Quantum free energy of a quartic–sextic well at T = 1

With ħ and Boltzmann's constant 1, H = p²/2 + V on the whole line, and V = (1/4)x⁶ + x⁴. Bound F = −T ln Z, where Z = tr e^(−H/T).

Bounds are rounded outwards (lower ones down, upper ones up), and the gaps between them come from the printed numbers, unless stated otherwise.

Take a Gaussian state centred at 0 with variances 2/7 in x and 4/3 in p. By Wick, ⟨x⁶⟩ = 120/343 and ⟨x⁴⟩ = 12/49, so ⟨H⟩ = 2/3 + 30/343 + 12/49 = 1028/1029. The variances' product is (n + ½)² = 8/21, and that Bose occupation n gives the entropy S = (n + 1)ln(n + 1) − n ln n ≈ 0.3751. Any state has ⟨H⟩ − TS ≥ F (Gibbs–Bogoliubov), so F ≤ 0.6240.

Oscillator states |n⟩ of frequency 7/3 have ⟨H⟩ ≈ 0.049198n³ + 0.34931n² + 1.5406n + 0.75799, whose lowest values are 0.758, 2.697, 5.630, 9.852, 15.658. By Peierls's inequality their Boltzmann factors sum to at most Z, so all those with n ≤ 39 together give F ≤ 0.6169.

From below, V = (19/16)x² − 5/16 + P with P = ((1/4)x² + 5/4)(x² − 1/2)² ≥ 0. Dropping P lowers every level, and leaves a harmonic well with floor −5/16 and ω² = 19/8. The floor plus T ln(2 sinh(ω/2T)), about −0.31250 + 0.52957, gives F ≥ 0.2170.

Golden–Thompson, tr e^(A+B) ≤ tr e^A e^B, puts F above its classical value: Z ≤ √(T/2π) ∫e^(−V/T). The first factor is 0.39894, and interval arithmetic puts the integral at most 1.72463, so F ≥ 0.3739. Keeping ω²x²/2 with the kinetic energy, for ω = 2, Mehler's kernel gives Z ≤ √(ω/(2π sinh(ω/T))) ∫exp((κx² − V)/T) with κ = ω²/2 − Tω tanh(ω/2T) ≈ 0.4768. The first factor is 0.29625, and with κ unrounded the integral is at most 2.0126, so F ≥ 0.5171.

Jensen's inequality for paths about their centroid (Feynman–Hibbs) smears V with variance 1/(12T) = 1/12 into (1/4)x⁶ + (21/16)x⁴ + (37/64)x² + 53/2304. The same formula then bounds Z from below, with an integral of at least 1.38465, so F ≤ 0.5935. Binding paths to their centroid with frequency ω = 5/2 (Feynman–Kleinert) cuts the variance to v = (T/ω²)(u coth u − 1) ≈ 0.07577, where u = ω/2T, and adds T ln(sinh u/u) − ω²v/2 ≈ 0.01128. The potential is then about 0.25x⁶ + 1.284x⁴ + 0.5192x² + 0.03013. Unrounded, it gives an integral of at least 1.3982, so F ≤ 0.5838.

Another split, picked for its gap in a larger basis, is V = 7x² − 8 + P with P = ((1/4)x² + 2)(x² − 2)². Now keep P, and let Π project on the harmonic well's lowest states. The levels of ΠHΠ bound F from above. Replacing P by the smaller PΠ(ΠPΠ)⁻¹ΠP (Bazley–Fox) bounds it from below, and changes only finitely many harmonic levels, so the rest sum exactly. Gaps are relative to the estimated mean energy above V's minimum, Δ ≈ 1.01.
states | F ≥ | F ≤ | gap/Δ | time
2 | −0.094 | 0.887 | 97% | <0.01 s
4 | 0.569 | 0.590 | 2.1% | <0.01 s
6 | 0.5743 | 0.5765 | 0.22% | <0.01 s
8 | 0.57475 | 0.57509 | 0.034% | <0.01 s
12 | 0.5748029 | 0.5748086 | 0.00056% | <0.01 s
16 | 0.5748035 | 0.5748038 | 3.0×10⁻⁵% | <0.01 s
With 8 states the first levels lie in [0.7229, 0.7231], [2.6300, 2.6303], [5.26, 5.28], [8.37, 8.40], [11.83, 12.06]. With the first split, 12 states would leave an unrounded gap of 0.095% of Δ. That split's harmonic bound beats the first row's lower bound.

These are the bounds on F over a range of temperatures, with each simple method's parameters chosen anew.
T | harmonic: F ≥ | classical: F ≥ | Mehler: F ≥ | 16 states | Gaussian: F ≤ | Peierls: F ≤ | Hibbs: F ≤ | Kleinert: F ≤
4 | −3.547 | −2.524 | −2.451 | [−2.407, −2.406] | −2.129 | −2.255 | −2.404 | −2.405
2 | −0.706 | −0.261 | −0.157 | [−0.108, −0.107] | 0.010 | −0.032 | −0.101 | −0.104
1 | 0.217 | 0.373 | 0.517 | [0.574, 0.575] | 0.624 | 0.617 | 0.594 | 0.584
1/2 | 0.451 | 0.440 | 0.642 | [0.711, 0.712] | 0.739 | 0.739 | 0.777 | 0.729
1/4 | 0.485 | 0.347 | 0.627 | [0.722, 0.723] | 0.747 | 0.747 | 1.062 | 0.745